Josephson array with an opposing second harmonic on the triangular bilayer: moment bootstrap

On the infinite triangular bilayer (one layer directly above the other), each site has a phase θ and an integer charge n = −i∂/∂θ. A site has 6 in-plane bonds and 1 interlayer bond. With θ_ij = θ_i − θ_j,
H = ½ Σ n_i² − (1/3) Σ_in-plane cos θ_ij + (1/6) Σ_in-plane cos 2θ_ij − (1/6) Σ_interlayer cos θ_ij + (1/12) Σ_interlayer cos 2θ_ij.
Bound the ground-state energy per site, e.

Bounds and proved ranges are rounded outwards (lower ends down, upper ends up). Gaps come from the rounded bounds.

A first lower bound is an uncertainty relation. Let C + iS = (1/3) Σ_in-plane exp i(θ − θ_j) + (1/6) exp i(θ − θ_interlayer) around a site, so that C² + S² ≤ 169/36. For A = n − i(0.4)S, A†A ≥ 0 reads n² ≥ 0.4C − 0.16S². Bounding each cos 2θ_ij by ±1, a site's energy is at least ½n² − ½C − 13/24 ≥ 0.08C² − 0.3C − 1651/1800, so e ≥ −1.199.

Trial states give the upper bounds −0.3389 from a mean-field product with |⟨exp iθ⟩| = 0.75; −0.3434 from a product of clusters of 4 sites.

The bootstrap works with the moments of a large periodic lattice's ground state, which stays a ground state when averaged over the space group, complex conjugation, the global phase and (θ, n) → (−θ, −n). Let 1 be a neighbour of site 0 across an in-plane bond and 2 be a neighbour across an interlayer bond, with a prime for another such neighbour, and average over the choices. Products are Weyl-ordered. Then
e = ½⟨n²⟩ − ⟨cos(θ₀ − θ₁)⟩ − (1/12)⟨cos(θ₀ − θ₂)⟩ + ½⟨cos(2θ₀ − 2θ₁)⟩ + (1/24)⟨cos(2θ₀ − 2θ₂)⟩.
Minimizing this under constraints that the ground state obeys gives a lower bound. For any operators O, the matrix ⟨O†O′⟩ is positive (positivity), and ⟨[H, O]⟩ = 0 (stationarity). As no O can lower the energy, the matrix G(O, O′) = ½⟨O†[H, O′] + O′†[H, O]⟩ is positive too (stability). For example,
⟨[H, n₀ exp i(θ₀ − θ₁)]⟩ = −1/6 + (1/6)⟨cos(θ₀ − θ₁)⟩ − (5/6)⟨cos(θ₁ − θ₁′)⟩ − (1/12)⟨cos(θ₁ − θ₂)⟩ − ⟨n₀n₁ cos(θ₀ − θ₁)⟩ + ⟨n₀² cos(θ₀ − θ₁)⟩ + (1/6)⟨cos(2θ₀ − 2θ₁)⟩ − (1/6)⟨cos(3θ₀ − 3θ₁)⟩ + (5/6)⟨cos(θ₀ + θ₁ − 2θ₁′)⟩ + (1/12)⟨cos(θ₀ + θ₁ − 2θ₂)⟩ + (5/6)⟨cos(2θ₀ − θ₁ − θ₁′)⟩ + (1/12)⟨cos(2θ₀ − θ₁ − θ₂)⟩ − (5/6)⟨cos(3θ₀ − θ₁ − 2θ₁′)⟩ − (1/12)⟨cos(3θ₀ − θ₁ − 2θ₂)⟩ = 0
⟨[H, n₀ exp i(θ₀ − θ₂)]⟩ = −1/12 + (1/12)⟨cos(θ₀ − θ₂)⟩ − ⟨cos(θ₁ − θ₂)⟩ − ⟨n₀n₂ cos(θ₀ − θ₂)⟩ + ⟨n₀² cos(θ₀ − θ₂)⟩ + (1/12)⟨cos(2θ₀ − 2θ₂)⟩ − (1/12)⟨cos(3θ₀ − 3θ₂)⟩ + ⟨cos(θ₀ − 2θ₁ + θ₂)⟩ + ⟨cos(2θ₀ − θ₁ − θ₂)⟩ − ⟨cos(3θ₀ − 2θ₁ − θ₂)⟩ = 0
G(n, n) = ⟨cos(θ₀ − θ₁)⟩ + (1/12)⟨cos(θ₀ − θ₂)⟩ − 2⟨cos(2θ₀ − 2θ₁)⟩ − (1/6)⟨cos(2θ₀ − 2θ₂)⟩
G(exp(iθ), exp(iθ)) = 1/2
G(n exp(iθ), n exp(iθ)) = 1/8 + (3/2)⟨n²⟩ + ⟨cos(θ₀ − θ₁)⟩ + (1/12)⟨cos(θ₀ − θ₂)⟩ − 2⟨cos(2θ₀ − 2θ₁)⟩ − (1/6)⟨cos(2θ₀ − 2θ₂)⟩
G(exp(iθ), n exp(iθ)) = 1/4 + ⟨n²⟩

The first rung is positivity for the operators 1, n₀, and n_j and exp ±iθ_0j for the 7 neighbours j of site 0. Later rungs add stationarity and stability, which grow with the moments in use, and these groups of operators (not counting any that the first rung has):
phases (52 operators): exp iθ, exp 2iθ within two steps
two-step (78 operators): exp iθ_ik for two-step paths ijk that contain site 0
doubles (14 operators): exp 2iθ_ij on bonds at site 0
kicks (44 operators): exp iθ_i times 1, n_i, n_j or exp iθ_ij on the same bonds
currents (28 operators): n_i exp ±iθ_ij there
Each dual certificate is checked in interval arithmetic. Its residual is controlled by a priori bounds from ⟨n²⟩ ≤ 3.3, which holds because e is at most the energy of n = 0.

Each row keeps the earlier constraints. Where there was a choice, the first column shows the gap that each candidate would leave, and the best was taken. Gaps to −0.3434 are relative to the best trial state's gain over the state n = 0, which is 0.3434.
gap if added | added | moments | largest matrix | e ≥ | gap | seconds (other candidates excluded)
– | first rung | 17 | 23 | −0.7541 | 120% | 0.02
phases 113%, two-step 115%, doubles 28%, kicks 21%, currents 26%, stationarity 120%, stability 120% | kicks | 55 | 44 | −0.4170 | 21% | 0.05
phases 19%, two-step 21%, doubles 21%, currents 21%, stationarity 19%, stability 21% | phases | 90 | 62 | −0.4086 | 19% | 0.1
two-step 19%, doubles 19%, currents 19%, stationarity 18%, stability 18% | stationarity | 90 | 62 | −0.4035 | 18% | 0.1
two-step 17%, doubles 18%, currents 18%, stability 17% | two-step | 186 | 101 | −0.4027 | 17% | 0.3
doubles 17%, currents 16%, stability 17% | currents | 203 | 129 | −0.3976 | 16% | 0.5
doubles 13%, stability 15% | doubles | 242 | 143 | −0.3896 | 13% | 0.7
– | stability | 1349 | 143 | −0.3827 | 11% | 12
The last rung has 69 stationarity equations. Its gap is 15% without currents, 15% without doubles, 13% without stability, 12% without two-step, 12% without stationarity and still 11% without kicks or without phases.

Some optimal moments of the first and last rungs follow. They are uncertified, and quantities at an optimum use their unrounded values. Extremizing a moment on the last rung, with the energy held below the best trial state's, proves a range for it. A dash marks a first-rung moment that isn't in e, or a range that wasn't calculated.
moment | first rung | last rung | proved range
⟨n²⟩ | 0.09 | 0.39 | 0.30 to 0.53
⟨cos(θ₀ − θ₁)⟩ | 0.38 | 0.58 | 0.48 to 0.62
⟨cos(θ₀ − θ₂)⟩ | 0.40 | 0.56 | −0.08 to 0.65
⟨n₀n₁⟩ | – | −0.053 | –
⟨cos(2θ₀ − 2θ₁)⟩ | −0.707 | 0.087 | –
At the last optimum, G(exp(iθ), n exp(iθ))² ≤ G(exp(iθ), exp(iθ)) G(n exp(iθ), n exp(iθ)) reads 0.642² ≤ 0.500 × 1.15. In all, −0.3827 ≤ e ≤ −0.3434. Fitted to the last rung's moments, the operator A ≈ n₀ − 0.23i Σ_in-plane sin θ_0j − 0.16i Σ_interlayer sin θ_0j + 0.1i Σ_in-plane sin 2θ_0j + 0.058i Σ_interlayer sin 2θ_0j has ⟨A†A⟩ = 0.0014 before rounding, against 0.39 for its first term alone, so its square is a nearly tight constraint.

With kicks, phases, stationarity, two-step and currents added, at other Josephson couplings:
factor | e ≥ | trial state's e | ⟨n²⟩
1/4 | −0.025 | −0.004 | 0.001 to 0.23
1/2 | −0.129 | −0.083 | 0.11 to 0.42
2 | −0.999 | −0.934 | 0.43 to 0.75
4 | −2.272 | −2.182 | 0.54 to 1.04